Weighted clusters for the mixed-spin (1, 1/2) Heisenberg model on the triangular kagome lattice, J = (1, 0.5)

Spins 1 (A sites) and 1/2 (B sites) sit on the infinite triangular kagome lattice (a kagome lattice with a small triangle set into each triangle). Its 2D cell has nine sites (A1 to A3, B1 to B6), and B5(0,−1) is B5 shifted by (0,−1) cells. Each cell's 18 bonds form two symmetry classes:
class 1, J₁ = 1: A1–B1, A1–B3, A1–B5(0,−1), A1–B6(0,−1), A2–B1, A2–B2, A2–B4, A2–B5, A3–B2, A3–B3, A3–B4(−1,0), A3–B6(−1,0) (making a connected net)
class 2, J₂ = 0.5: B1–B2, B1–B3, B2–B3, B4–B5, B4–B6, B5–B6 (making triangles)
H = Σ J Sᵢ·Sⱼ counts each bond once, with ħ = 1. Bound the ground-state energy per site, e.

Bounds are rounded outwards (lower ones down, upper ones up). Unless stated otherwise, gaps and percentages come from the printed numbers.

Let c₁, c₂ be the means of ⟨S·S⟩ over each class. Then e = (4/3)c₁ + (1/3)c₂. Adding angular momenta shows 2c₁ ≥ −3/2 on a two-arm star (B1, A1, A2) and 2c₁ + c₂ ≥ −7/4 on a three-arm star (B1, B2, A1, A2). Multiplying by 1/3 and 1/3 and summing gives e ≥ −1.0834.

Any state bounds e from above. These repeat a unit along the given cell vectors, perhaps with commuting or disjoint gates on top, so that interval arithmetic can evaluate them on the infinite lattice.
optimized unit | repeated by | e ≤
nine unentangled spins | (1,0) (0,1) | −0.5833
nine spins with 18 commuting gates exp(−iθSᶻSᶻ), one a bond, in local axes | (1,0) (0,1) | −0.7813
one 9-site cluster | (1,0) (0,1) | −0.7665
one 9-site cluster joined by two 4-site gates | (1,0) (0,1) | −0.8228

For Anderson's cluster bound, spread one cell's total couplings, 12 for c₁ and 3 for c₂, over the matching terms in a cluster, to make an operator W. Averaged over its symmetry copies, ⟨W⟩ = 9e in the ground state, so e ≥ λ/9 for its lowest eigenvalue λ. The weights can be tuned, and other terms added with weights that cancel over equivalent places, since neither changes that average. These are six of 49 clusters tried with tuned weights, each the best trade-off of bound and simplicity in its size range, except V, picked as a weaker contrast:
I, A1 with its four neighbours: A1, B1, B3, B5(0,−1), B6(0,−1)
II, A1 with its four neighbours and two further sites: A1, B1, B3, B5(0,−1), B6(0,−1), B2, B4(0,−1)
III, B1 with its four neighbours and four further sites: B1, B2, B3, A1, A2, B4, B6(0,−1), B5, B5(0,−1)
IV, a class-1 bond with its five neighbours and four further sites: A1, B1, B3, B2, A2, B6(0,−1), B5(0,−1), A3, B4(0,−1), B4, B5
V, a triangle with four of its five neighbours and four further sites: A2, B1, B2, B4, B5, A1, A3, B6(−1,0), B6(0,−1), B4(−1,0), B5(0,−1)
VI, B1 with its four neighbours and seven further sites: B1, B2, B3, A3, A1, A2, B4, B6(0,−1), B5, B5(0,−1), B6, B4(0,−1)

The table has certified lower bounds on e, with the number of free weights in brackets. The gap is from a row's best bound to the best trial state's energy, relative to that energy's magnitude, 0.8228.
cluster | sites | bonds by class | equal weights | tuned weights | added pair terms | added four-site terms | gap | seconds
I | 5 | 4+2 | −0.9167 | none free | none free | none free | 11% | <0.1
II | 7 | 4+6 | −1.0617 | −0.8922 (1) | none free | none free | 8.4% | 0.2
III | 9 | 8+5 | −0.9080 | −0.8752 (5) | −0.8660 (8) | −0.8646 (31) | 5.1% | 0.4
IV | 11 | 10+7 | −0.9710 | −0.8707 (15) | −0.8584 (41) | not run | 4.3% | 3
V | 11 | 10+4 | −0.9488 | −0.8826 (6) | −0.8597 (19) | not run | 4.5% | 1
VI | 12 | 10+9 | −0.9871 | −0.8692 (8) | −0.8574 (20) | not run | 4.2% | 4
On VI, tuned weights close 72% of the gap from −0.9871 and added pair terms 7.2%.

Number the sites of VI from 1 to 12. Each row's terms share its weight evenly.
for | terms | equal weight | mean in a ground state of that W | tuned weight
c₁ | 1–5, 1–6 | 2.4 | −0.652 | 4.46
c₁ | 2–4, 3–4 | 2.4 | −0.858 | 0.69
c₁ | 2–6, 3–5 | 2.4 | −0.525 | 2.51
c₁ | 5–8, 6–7 | 2.4 | −0.812 | 2.17
c₁ | 5–10, 6–9 | 2.4 | −0.812 | 2.17
c₂ | 1–2, 1–3 | 2/3 | 0.171 | 1.66
c₂ | 2–3 | 1/3 | 0.216 | −0.02
c₂ | 7–9, 8–10 | 2/3 | 0.250 | 2.74
c₂ | 7–11, 8–12 | 2/3 | −0.341 | −0.69
c₂ | 9–11, 10–12 | 2/3 | −0.341 | −0.69
Equal weights let c₁ be −0.858 on 2–4 but −0.525 on the equivalent 2–6. Tuning gives these two terms the weights 0.35 and 1.3, and both means become −0.700 in a mixture of the tuned W's lowest states. For total Sᶻ = 1/2, 3/2, 5/2, 7/2, 9/2, W's lowest levels are −7.8220, −7.8220, −7.5996, −7.1595, −5.3032, and no other sector goes below the least of them. With these rounded weights, interval Cholesky factorization proves W ≥ −7.8220, so e ≥ −0.8692.

That optimum still tells apart operators that the lattice makes equivalent. Added terms equalize the sets (a), (b) and (c) in turn, each the best of up to four tried, using five of the twelve further free weights.
set | added terms | mean just before its turn | weight
(a) | S·S on 4–11, 4–12 | −0.503 | −0.22
(a) | S·S on 5–11, 6–12 | −0.293 | 0.22
(b) | S·S on 1–11, 1–12 | 0.142 | −0.96
(b) | S·S on 2–8, 3–7 | 0.171 | 0.07
(b) | S·S on 2–10, 3–9 | 0.171 | 1.53
(b) | S·S on 2–11, 3–12 | 0.154 | −0.64
(c) | S·S on 4–7, 4–8 | −0.488 | −0.29
(c) | S·S on 5–9, 6–10 | −0.352 | 0.29
The ten earlier weights are now 4.53, 0.78, 2.94, 1.88, 1.87, 1.85, −0.78, 1.53, 0.38, 0.02. With this rounding, W ≥ −7.7480, so e ≥ −0.8609, a gain of 0.0083. With unrounded weights, the three steps bring 45%, 32% and 23% of the gain. The table's −0.8574 comes from a separate certificate, with all 20 free weights tuned to seven decimals.

The best lower bound is the table's entry for VI with added pair terms, whose certificate isn't printed. So −0.8574 ≤ e ≤ −0.8228, which is 0.2395 to 0.2741 below the unentangled state's −0.5833. Diagonalizing 9 sites with periods (1,0) (0,1) gives an uncertified −0.8876, which the lower bound rules out for the infinite lattice.
uncertified mean | optimum of cluster VI | best trial state | difference × coefficient in e
c₁ | −0.6909 | −0.6649 | 0.0347
c₂ | 0.1912 | 0.1909 | −0.0001
The last column adds up to 0.0346, which is cluster VI's gap.

Retuning cluster VI, without added terms, at other values of J₂ gives these bounds, beside its uncertified means:
J₂ | e ≥ | c₁ | c₂
−0.1 | −0.9508 | −0.70 | 0.21
0.1 | −0.9227 | −0.70 | 0.21
0.3 | −0.8954 | −0.70 | 0.20
0.7 | −0.8444 | −0.70 | 0.18
0.9 | −0.8217 | −0.69 | 0.16
1.3 | −0.7945 | −0.62 | 0.03
Used as a trial state at another J₂, the original ground state has energy e + ((2/3)c₂)(J₂ − 0.5), which can't be below that row's bound. Since e ≤ −0.8228, J₂ = 1.3 gives c₂ ≥ (−0.7945 + 0.8228)/(8/15) ≥ 0.053.